Diffusion coefficient of an exclusion process with longer or concerted jumps

Each site of an infinite chain is empty (0) or holds a particle (1). Strings of adjacent sites change at these rates:
0101 ⇌ 0011: 1 both ways
1100 ⇌ 1010: 1 both ways
1101 ⇌ 1011: 4 both ways
1010 ⇌ 0101: 2 both ways
In equilibrium the sites are independent, and 0, 1 have probabilities 2/3, 1/3. Particles are conserved, so there is no gap: if nothing else is conserved, hydrodynamics predicts that a wave of small wave number k relaxes at the rate Dk². Bound the Green–Kubo coefficient D.

Bounds are rounded outwards (lower ones down, upper ones up). Percentages come from the printed bounds, and the one after “at least” is rounded down.

The density is 1/3, and the particle number's variance per site is χ = 2/9. By the Varadhan–Spohn formula, Dχ is the infimum of ΣPc(d + δG)². The sum is over the forward moves, of probability P, rate c and particle displacement d, and δG is the change in any weighted count G of local patterns. G = 0 gives Dχ ≤ (4/81) + (4/81) + (2/81)(4) + (4/81)(2)(4) = 16/27, so D ≤ 8/3.

Upper bounds. Let N count a pattern, with * for any site. Scaling one count optimally removes b²/A, where b = ΣPc·d·δG and A = ΣPc·δG². For G = N(1*11) − N(11*1), the flux Pc splits by (d, δG) as (1, −1): 320/6561, (1, 0): 496/6561, (1, 1): 352/6561, (1, 2): 128/6561, (2, 0): 392/6561, (2, 1): 224/6561, (2, 2): 32/6561. The distinct gains from a pattern of up to 4 sites that contains no 0, alone or less its mirror image:
G | b | A | D ≤
N(1*11) | 16/243 | 272/2187 | 2.510
N(1*11) − N(11*1) | 32/243 | 512/2187 | 2.334

Lower bounds. Take other reversible rates a, of either sign, on the same moves, such that forward minus backward rates in a window equal h(window less its last site) − h(window less its first). Then ΣPa·δG = 0 for every G, and Cauchy–Schwarz gives Dχ ≥ (ΣPad)²/Σ(Pa²/c).
With each rule padded to 4 sites, take a = 1 for 0101→0011, 1 for 1100→1010, 2 for 1010→0101, and otherwise 0. Then h = [*11] + [1*1] + [11*] − 2[111], where brackets test a pattern. So Dχ ≥ (8/27)²/(16/81), and D ≥ 2.
With each rule padded to 6 sites, take a = 6 for 001010→000110, 10 for 001011→000111, 6 for 101010→100110, 10 for 101011→100111, 6 for 011000→010100, 6 for 011001→010101, 10 for 111000→110100, 10 for 111001→110101, 1 for 011010→010110, 5 for 011011→010111, 5 for 111010→110110, 9 for 111011→110111, 18 for 010100→001010, 15 for 010101→001011, 15 for 110100→101010, 12 for 110101→101011. Then h = 6[**11*] + 4[**111] + 12[*1*1*] − 7[*1*11] + 6[*11**] − 14[*111*] + 3[*1111] + 3[1*1*1] − 3[1*111] − 7[11*1*] + 3[11*11] + 4[111**] − 3[111*1] + 3[1111*]. So Dχ ≥ (194/81)²/(12.21), and D ≥ 2.114.

Optimizing over all patterns, or all such rates, within a window:
sites | independent choices of a | D ≥ | D ≤ | seconds
2 | – | – | 2.667 | <0.01
3 | – | – | 2.667 | <0.01
4 | 2 | 2.000 | 2.334 | <0.01
5 | – | – | 2.297 | 0.02
6 | 4 | 2.114 | 2.291 | 0.07
7 | – | – | 2.287 | 0.4
8 | 10 | 2.229 | 2.285 | 1
10 | 34 | 2.270 | – | 1

So 2.270 ≤ D ≤ 2.285, a width of 0.66% of the upper bound. The uncorrelated estimate G = 0 is too high by at least 16%. With the same rates at other densities (a on 8 sites, G on 7):
density | bound from G = 0 | D ≥ | D ≤
1/19 | 0.5097 | 0.4938 | 0.4942
1/7 | 1.307 | 1.200 | 1.206
3/5 | 3.840 | 3.157 | 3.304
9/11 | 4.166 | 3.854 | 3.928